Free energy of the ternary alloy on the star (3.12.12) lattice

The infinite star (3.12.12) lattice has sites A to F in each cell (x,y). The bonds are A–B, A–C, A–F(0,−1), B–C, B–E(−1,0), C–D, D–E, D–F, E–F and their translates, where a bare letter means cell 0. Each site holds an atom a, b or c, at equal chemical potentials. aᵢ is 1 if site i holds a, [ab]ᵢⱼ is 1 if the two sites hold one a and one b, both are otherwise 0, and so on. The Boltzmann weight has a factor (2/5)^([ab]ᵢⱼ) · (3/4)^([ac]ᵢⱼ) · 3^([bc]ᵢⱼ) for each bond. Z sums these weights on a box of N sites with free boundaries. Bound p = lim (ln Z)/N, which is −βf per site.

Bounds are rounded outwards (lower ones down, upper ones up). Gaps and percentages come from the printed numbers.

Give the states a, b, c independent probabilities (1/48, 3/4, 11/48) on A; (1/65, 23/65, 41/65) on B; (1/66, 23/66, 7/11) on C; (1/49, 31/49, 17/49) on D; (1/50, 31/50, 9/25) on E; (1/85, 19/85, 13/17) on F. By Gibbs–Bogoliubov, p is at least any state's entropy plus its mean log weight, here 0.6910 + 0.0240 ln(2/5) + 0.0269 ln(3/4) + 0.7970 ln 3, so p ≥ 1.5368.

Order the sites by y, then x, then letter, and write the weight as a product of one factor W per site, which depends on that site and on a few earlier ones, its shield. Summing over the last site turns its W into a number R(shield), and so on backwards, so each site multiplies Z by between min R and max R. Moving a positive factor from some sites in one W to their translates in another leaves p unchanged, and can make R more even. Each site is numbered 0, and its shield 1, 2, … is the first k of its list, but always includes those before the semicolon, with which it interacts.
A: F(0,−1); E(−1,0), F(1,−1), F(−1,0), F(2,−1)
B: A, E(−1,0); F(1,−1), F(−1,0), F(2,−1)
C: B, A; F(1,−1), F(−1,0), F(2,−1)
D: C; F(1,−1), F(−1,0), F(2,−1), F(−2,0)
E: D; F(1,−1), F(2,−1), F(−1,0), F(3,−1)
F: E, D; F(−1,0), F(2,−1), F(−2,0)

With nothing moved, only the sites that interact with site 0 matter.
A: W = (2/5)^([ab]₀₁) · (3/4)^([ac]₀₁) · 3^([bc]₀₁), so R(a) = 1 + 2/5 + 3/4 = 43/20, R(b) = 2/5 + 1 + 3 = 22/5, R(c) = 3/4 + 3 + 1 = 19/4.
B: W = (2/5)^([ab]₀₁ + [ab]₀₂) · (3/4)^([ac]₀₁ + [ac]₀₂) · 3^([bc]₀₁ + [bc]₀₂), so R(aa) = 1 + 4/25 + 9/16 = 689/400, R(ab) = R(ba) = 2×2/5 + 9/4 = 61/20, R(ac) = R(ca) = 2×3/4 + 6/5 = 27/10, R(bb) = 4/25 + 1 + 9 = 254/25, R(bc) = R(cb) = 3/10 + 2×3 = 63/10, R(cc) = 9/16 + 9 + 1 = 169/16.
C: W = (2/5)^([ab]₀₁ + [ab]₀₂) · (3/4)^([ac]₀₁ + [ac]₀₂) · 3^([bc]₀₁ + [bc]₀₂), so R(aa) = 1 + 4/25 + 9/16 = 689/400, R(ab) = R(ba) = 2×2/5 + 9/4 = 61/20, R(ac) = R(ca) = 2×3/4 + 6/5 = 27/10, R(bb) = 4/25 + 1 + 9 = 254/25, R(bc) = R(cb) = 3/10 + 2×3 = 63/10, R(cc) = 9/16 + 9 + 1 = 169/16.
D: W = (2/5)^([ab]₀₁) · (3/4)^([ac]₀₁) · 3^([bc]₀₁), so R(a) = 1 + 2/5 + 3/4 = 43/20, R(b) = 2/5 + 1 + 3 = 22/5, R(c) = 3/4 + 3 + 1 = 19/4.
E: W = (2/5)^([ab]₀₁) · (3/4)^([ac]₀₁) · 3^([bc]₀₁), so R(a) = 1 + 2/5 + 3/4 = 43/20, R(b) = 2/5 + 1 + 3 = 22/5, R(c) = 3/4 + 3 + 1 = 19/4.
F: W = (2/5)^([ab]₀₁ + [ab]₀₂) · (3/4)^([ac]₀₁ + [ac]₀₂) · 3^([bc]₀₁ + [bc]₀₂), so R(aa) = 1 + 4/25 + 9/16 = 689/400, R(ab) = R(ba) = 2×2/5 + 9/4 = 61/20, R(ac) = R(ca) = 2×3/4 + 6/5 = 27/10, R(bb) = 4/25 + 1 + 9 = 254/25, R(bc) = R(cb) = 3/10 + 2×3 = 63/10, R(cc) = 9/16 + 9 + 1 = 169/16.
Hence 43/20 × 689/400 × 689/400 × 43/20 × 43/20 × 689/400 ≤ e^(6p) ≤ 19/4 × 169/16 × 169/16 × 19/4 × 19/4 × 169/16, and 0.654 ≤ p ≤ 1.958.

At k = 1, move factors from 1,2 of C to 0,1 of B; 1 of A to 0 of F; 1 of B to 0 of A; 2 of B to 0 of E; 2 of C to 0 of A; 1 of C to 0 of B; 1 of D to 0 of C; 1 of E to 0 of D; 2 of F to 0 of D and 1 of F to 0 of E.
A: W = (2/5)^([ab]₀₁) · (3/4)^([ac]₀₁) · 3^([bc]₀₁) · (13/4)^a₁ · (4/9)^a₀ · (5/16)^a₀, so R(a) = 65/144 + 13/10 + 39/16 = 377/90, R(b) = 1/18 + 1 + 3 = 73/18, R(c) = 5/48 + 3 + 1 = 197/48.
B: W = (2/5)^([ab]₀₁ + [ab]₀₂) · (3/4)^([ac]₀₁ + [ac]₀₂) · 3^([bc]₀₁ + [bc]₀₂) · (3/5)^([bc]₀₁) · (9/4)^a₁ · (14/5)^a₂ · (5/16)^a₀, so R(aa) = 6.521, R(ab) = 6.244, R(ac) = 4.915, R(ba) = 5.250, R(bb) = 6.450, R(bc) = R(cb) = 4.894, R(ca) = 0.656 + 2.016 + 2.100 = 4.772, R(cc) = 0.176 + 5.400 + 1 = 6.576.
C: W = (2/5)^([ab]₀₁ + [ab]₀₂) · (3/4)^([ac]₀₁ + [ac]₀₂) · 3^([bc]₀₁ + [bc]₀₂) · (5/3)^([bc]₁₂) · (16/5)^(a₁ + a₂) · (3/10)^a₀, so R(aa) = 384/125 + 1024/625 + 144/25 = 6544/625, R(ab) = R(ba) = 48/125 + 32/25 + 36/5 = 1108/125, R(ac) = R(ca) = 18/25 + 96/25 + 12/5 = 174/25, R(bb) = 6/125 + 1 + 9 = 1256/125, R(bc) = R(cb) = 3/20 + 2×5 = 203/20, R(cc) = 27/160 + 9 + 1 = 1627/160.
D: W = (2/5)^([ab]₀₁) · (3/4)^([ac]₀₁) · 3^([bc]₀₁) · (10/3)^(−a₀ + a₁) · (4/13)^a₀, so R(a) = 4/13 + 4/3 + 5/2 = 323/78, R(b) = 12/325 + 1 + 3 = 1312/325, R(c) = 9/130 + 3 + 1 = 529/130.
E: W = (2/5)^([ab]₀₁) · (3/4)^([ac]₀₁) · 3^([bc]₀₁) · (5/14)^a₀ · (13/4)^a₁ · (7/20)^a₀, so R(a) = 13/32 + 13/10 + 39/16 = 663/160, R(b) = 1/20 + 1 + 3 = 81/20, R(c) = 3/32 + 3 + 1 = 131/32.
F: W = (2/5)^([ab]₀₁ + [ab]₀₂) · (3/4)^([ac]₀₁ + [ac]₀₂) · 3^([bc]₀₁ + [bc]₀₂) · (4/13)^a₀ · (10/3)^a₂ · (20/7)^a₁, so R(aa) = 5357/546, R(ab) = 103/13, R(ac) = 81/13, R(ba) = 721/78, R(bb) = 3266/325, R(bc) = R(cb) = 6/65 + 2×3 = 396/65, R(ca) = 189/26, R(cc) = 9/52 + 9 + 1 = 529/52.
Hence, rounding outwards, 73/18 × 4.772 × 174/25 × 1312/325 × 81/20 × 396/65 ≤ e^(6p) ≤ 377/90 × 6.576 × 6544/625 × 323/78 × 663/160 × 529/52, and 1.584 ≤ p ≤ 1.805.

Next, arbitrary moved factors are optimized for each side separately, the lower one by a local search. The upper bound is then the Markov entropy decomposition, which replaces the entropy per site by that of a site given its shield. Gaps are relative to Δ = p − 1.0635, the gain over uniformly random states, which is 0.639 at the midpoint of the best bounds.
k | shield states | p ≥ | p ≤ | gap/Δ | time
1 | 36 | 1.681 | 1.726 | 7.0% | 0.2 s
2 | 54 | 1.7011 | 1.7045 | 0.53% | 0.3 s
3 | 162 | 1.70268 | 1.70292 | 0.038% | 0.4 s
4 | 486 | 1.702765 | 1.702842 | 0.012% | 0.8 s
5 | 1,458 | 1.702798 | 1.702811 | 0.0020% | 4 s

The Bethe approximation, 1.7459, lies 6.7% of Δ above the best upper bound. At k = 4, the upper bound is 1.958 with nothing moved, 1.8573 with one-site factors, 1.702849 with pairs and 1.702842 with triples, as with all factors.

The local distribution that attains the k = 5 upper bound has, uncertified, ⟨[ab]ᵢⱼ⟩ = 0.011, ⟨[ac]ᵢⱼ⟩ = 0.018 and ⟨[bc]ᵢⱼ⟩ = 0.658, against 0.016, 0.018 and 0.531 in the product state. With the weight 3^([bc]ᵢⱼ) changed to w^([bc]ᵢⱼ), the bounds on p are these.
w | product state ≥ | k = 4 ≥ | k = 4 ≤
3/2 | 1.046 | 1.08670226 | 1.08670236
2 | 1.243 | 1.3227383 | 1.3227421
5/2 | 1.402 | 1.526462 | 1.526488
3 | 1.536 | 1.702765 | 1.702842
4 | 1.791 | 1.99421 | 1.99449
5 | 2.012 | 2.22860 | 2.22915
8 | 2.507 | 2.7384 | 2.7399